A biaxial molecular magnet of spin 17/2 in a field along its medium axis: bounds from sums of squares

A giant spin has the anisotropy D S_z² + E′(S_x² − S_y²), with D = −1 and E′ = −0.2, so that z is its easy axis and y its hard one. The Zeeman field is (20, 0, 0). On the 18 states of S = 17/2, with [S_x, S_y] = iS_z,
H = −0.2 S_x² + 0.2 S_y² − S_z² − 20 S_x.
Bound the lowest eigenvalue E.

Bounds are rounded outwards (lower ones down, upper ones up). Gaps come from the printed numbers, unless stated otherwise.

A coherent state along the unit vector n has ⟨S_x²⟩ = 68 n_x² + 4.25, so ⟨H⟩ = −13.6 n_x² + 13.6 n_y² − 68 n_z² − 170 n_x − 4.25. At n = (1, 0, 0), E ≤ −187.85. At the unrounded minimum the curvatures of ⟨H⟩/S are 7.200 and 26.40, so harmonic fluctuations would lower its −187.850 by (√26.40 − √7.200)²/4, to −189.357 (uncertified). With m the projection on the unrounded best n, the states m = 15/2 and 13/2 lie 16.8 and 34.0 above m = 17/2, and |⟨17/2|H|13/2⟩| ≈ 7.00. Mixing m ≥ 13/2 gives E ≤ −189.233, m ≥ 9/2 gives E ≤ −189.364 and m ≥ 1/2 gives E ≤ −189.373.

Berezin–Lieb. H is an integral over coherent-state projectors, which resolve the identity, of a function found by S_x → 9.5 n_x and S_x² → 9.5·10 n_x² − 4.75. So E is at least that function's minimum on the sphere. The function is −19 n_x² + 19 n_y² − 95 n_z² − 190 n_x + 4.75. Adding 114 (n² − 1) and completing squares, E ≥ 4.75 − 114 − 95²/95 ≥ −204.25.

Real squares. Adding 1.3 times the Casimir S_x² + S_y² + S_z² = 80.75 gives H + 104.975 = 1.1 S_x² + 1.5 S_y² + 0.3 S_z² − 20 S_x. Completing each square, E ≥ −104.975 − 10²/1.1 ≥ −195.89. Equality would need the sharp values S_x ≈ 9.09, S_y = 0 and S_z = 0, against ΔS_y ΔS_z ≥ |⟨S_x⟩|/2 ≈ 4.545.

Complex squares are positive too, and bring in the commutators:
A = 1.152 S_x − 9.6305, A†A = 1.327104 S_x² − 22.188672 S_x + 92.74653025,
B = 0.352 S_z − 0.739 iS_y, B†B = 0.546121 S_y² + 0.123904 S_z² − 0.260128 S_x.
With 1.352 times the Casimir,
H + 109.174 = 1.152 S_x² + 1.552 S_y² + 0.352 S_z² − 20 S_x = A†A/1.152 + B†B/0.352 + r S_y² − 9.6305²/1.152,
where r = 1.552 − 0.739²/0.352 ≈ 0.00052 > 0. So E ≥ −109.174 − 9.6305²/1.152 ≥ −189.69.

Diagonalization gives E ≤ −189.37320, which is about 1.52 below the best coherent state's −187.850. Gaps are shares of that 1.52. The ground state's unrounded moments give ⟨A†A/1.152⟩ ≈ 0.24, ⟨B†B/0.352⟩ ≈ 0.065 and ⟨r S_y²⟩ ≈ 0.0012. The best sums of squares of polynomials of degree d in the spin give these bounds, beside the (uncertified) moments of their dual solutions. Each row has its own certificate, which isn't printed, so d = 1 can beat the rounded squares above.
d | operators | E ≥ | gap | ⟨S_x²⟩ | ⟨S_y²⟩ | ⟨S_z²⟩ | ⟨S_x⟩ | time
1 | 4 | −189.68208 | 20% | 69.97 | 1.99 | 8.79 | 8.36 | 20 ms
2 | 9 | −189.37323 | 0.0020% | 70.77 | 2.30 | 7.68 | 8.40 | 60 ms
exact | – | −189.37321 | – | 70.77 | 2.30 | 7.68 | 8.40 | –

For other spins, with the linear terms multiplied by S/8.5, the energy, that scale and each method's gap are below. The row S = 17/2 uses the figures above, and the others unrounded ones.
S | E ≤ | scale | Berezin–Lieb | real squares | d = 1 | d = 2
2 | −11.25 | 0.247 | 1487% | 594% | 97% | ≤0.01%
4 | −43.07 | 0.626 | 1117% | 482% | 44% | ≤0.01%
17/2 | −189.37 | 1.52 | 979% | 429% | 20% | 0.0020%
17 | −747.85 | 3.26 | 914% | 401% | 10% | ≤0.01%
34 | −2971.54 | 6.75 | 881% | 388% | 5.1% | ≤0.01%